The first gap of a non-separable three-dimensional optical lattice, without searching the zone

An atom in the infinite continuum has H = −(∂x² + 1.5∂y² + 0.75∂z²) + V, of period 2π in each coordinate, with

V = −0.8 C₁ − C₂ − C₃ − 0.3 C₄ + 0.3 C₅ − 0.4 C₆ − 0.4 C₇ + 0.6 C₈
C₁ = cos x
C₂ = cos y
C₃ = cos z
C₄ = cos x cos z
C₅ = cos 2y
C₆ = cos y cos z
C₇ = cos x cos y cos z
C₈ = cos y cos 2z

All quantities are dimensionless, and Eₙ(k) is the nth Bloch level. Bound Δ = min E₂(k) − max E₁(k).

Bounds are rounded outwards (lower ones down, upper ones up). Percentages and bounds on Δ come from the printed numbers.

First compare with separable potentials. For factors in [−1, 1], a product falls short of 1 by at most the sum of their shortfalls, and is at most the mean of their squares. Both bounds are exact at the origin:

−1 + cos x + cos z ≤ C₄ ≤ 1/2 + (1/4) cos 2x + (1/4) cos 2z
−1 + cos y + cos z ≤ C₆ ≤ 1/2 + (1/4) cos 2y + (1/4) cos 2z
−2 + cos x + cos y + cos z ≤ C₇ ≤ 1/2 + (1/6) cos 2x + (1/6) cos 2y + (1/6) cos 2z
−1 + cos y + cos 2z ≤ C₈ ≤ 1/2 + (1/4) cos 2y + (1/4) cos 4z
V ≥ V₋ = −1.15 − 0.8 cos x − (17/120) cos 2x − 0.4 cos y + (2/15) cos 2y − cos z + (43/120) cos 2z
V ≤ V₊ = 1.8 − 1.5 cos x − 1.8 cos y + 0.45 cos 2y − 2.1 cos z + 0.15 cos 4z

Their bands are sums of one-dimensional bands, whose edges are periodic or antiperiodic levels. Leaving out the constants:

axis | V₋: band 1 starts above | V₋: band 2 starts above | V₊: band 1 ends below
x | −0.284 | 0.581 | −0.696
y | −0.051 | 0.549 | −0.639
z | −0.383 | 0.342 | −1.258

So E₁ ≤ 1.8 − 0.696 − 0.639 − 1.258 = −0.793 and, exciting along y, E₂ ≥ −1.15 − 0.284 + 0.549 − 0.383 = −1.268. These bounds overlap, so they don't decide whether there is a gap.

Next put walls at x, y, z = ±π. Every Bloch state is allowed by free (Neumann) walls, and every state within hard (Dirichlet) walls obeys any Bloch condition. So at all k, E₂ is at least the second free level N₂, and E₁ at most the first hard level D₁. The box's states separate by parity. Term by term V ≥ −(0.8×1 + 1×1 + 1×1 + 0.3×1 + 0.3×1 + 0.4×1 + 0.4×1 + 0.6×1) = −4.8, and subdividing the cell proves V ≥ v = −3.02.

The factor cosⁿ(x/2) vanishes on the walls, and has ⟨−∂x²⟩ = n²/(8n − 4) and ⟨cos hx⟩ = n!²/[(n − h)!(n + h)!]. The product with n = 2, 2 and 2 has kinetic energy 1/3 + 1/2 + 1/4, and ⟨C₁⟩ = 2/3, ⟨C₂⟩ = 2/3, ⟨C₃⟩ = 2/3, ⟨C₄⟩ = 4/9, ⟨C₅⟩ = 1/6, ⟨C₆⟩ = 4/9, ⟨C₇⟩ = 8/27 and ⟨C₈⟩ = 1/9. So D₁ ≤ −1.096.

N₂ is the least of the second all-even free level and the other parities' lowest ones.

In large bases of sines and cosines, Ritz's method and a Schur complement, with V ≥ −3.02 on the omitted functions, give:

walls | first function | its energy | lowest level | second level
free | 1 | 0 | [−1.249, −1.248] | [0.511, 0.512]
free | sin(z/2) | 0.6875 | [−0.22201, −0.22200] | –
free | sin(y/2) | 0.875 | [−0.058, −0.057] | –
free | sin(x/2) | 0.65 | [−0.174, −0.173] | –
free | sin(y/2) sin(z/2) | 1.4625 | [0.940, 0.941] | –
free | sin(x/2) sin(z/2) | 1.2625 | [0.639, 0.640] | –
free | sin(x/2) sin(y/2) | 1.525 | [0.875, 0.876] | –
free | sin(x/2) sin(y/2) sin(z/2) | 2.0875 | [1.748, 1.749] | –
hard | cos(x/2) cos(y/2) cos(z/2) | −0.8125 | [−1.15228, −1.15227] | –

So N₂ ≥ −0.22201, from the sin(z/2) level, D₁ ≤ −1.15227, and Δ ≥ 0.93026. Conversely, E₂ ≤ −0.22200 at k = (0, 0, 1/2) and E₁ ≥ −1.15228 at (1/2, 1/2, 1/2), so Δ ≤ 0.93028. Reflected in the walls, a box's states are Bloch states, and here the walls lose nothing within the precision. Smaller bases, with at least one function for each level, fall short of that upper bound on Δ as follows.

kinetic energy up to | free functions | N₂ ≥ | D₁ ≤ | Δ ≥ | relative shortfall | time
1 | 11 | −2.06 | −0.81 | −1.25 | 234% | 34 ms
2.5 | 31 | −1.04 | −0.95 | −0.09 | 110% | 91 ms
5 | 70 | −0.238 | −1.135 | 0.897 | 3.6% | 36 ms
10 | 176 | −0.22235 | −1.15194 | 0.92959 | 0.074% | 43 ms
20 | 451 | −0.22201 | −1.15226 | 0.93025 | 0.0032% | 72 ms

Moving one pair of walls to 0 and 2π gives N₂ ≥ −1.225 and D₁ ≤ −0.072 for x; N₂ ≥ −1.18 and D₁ ≤ −0.013 for y; N₂ ≥ −1.243 and D₁ ≤ −0.114 for z. Each of these fails to separate the bands.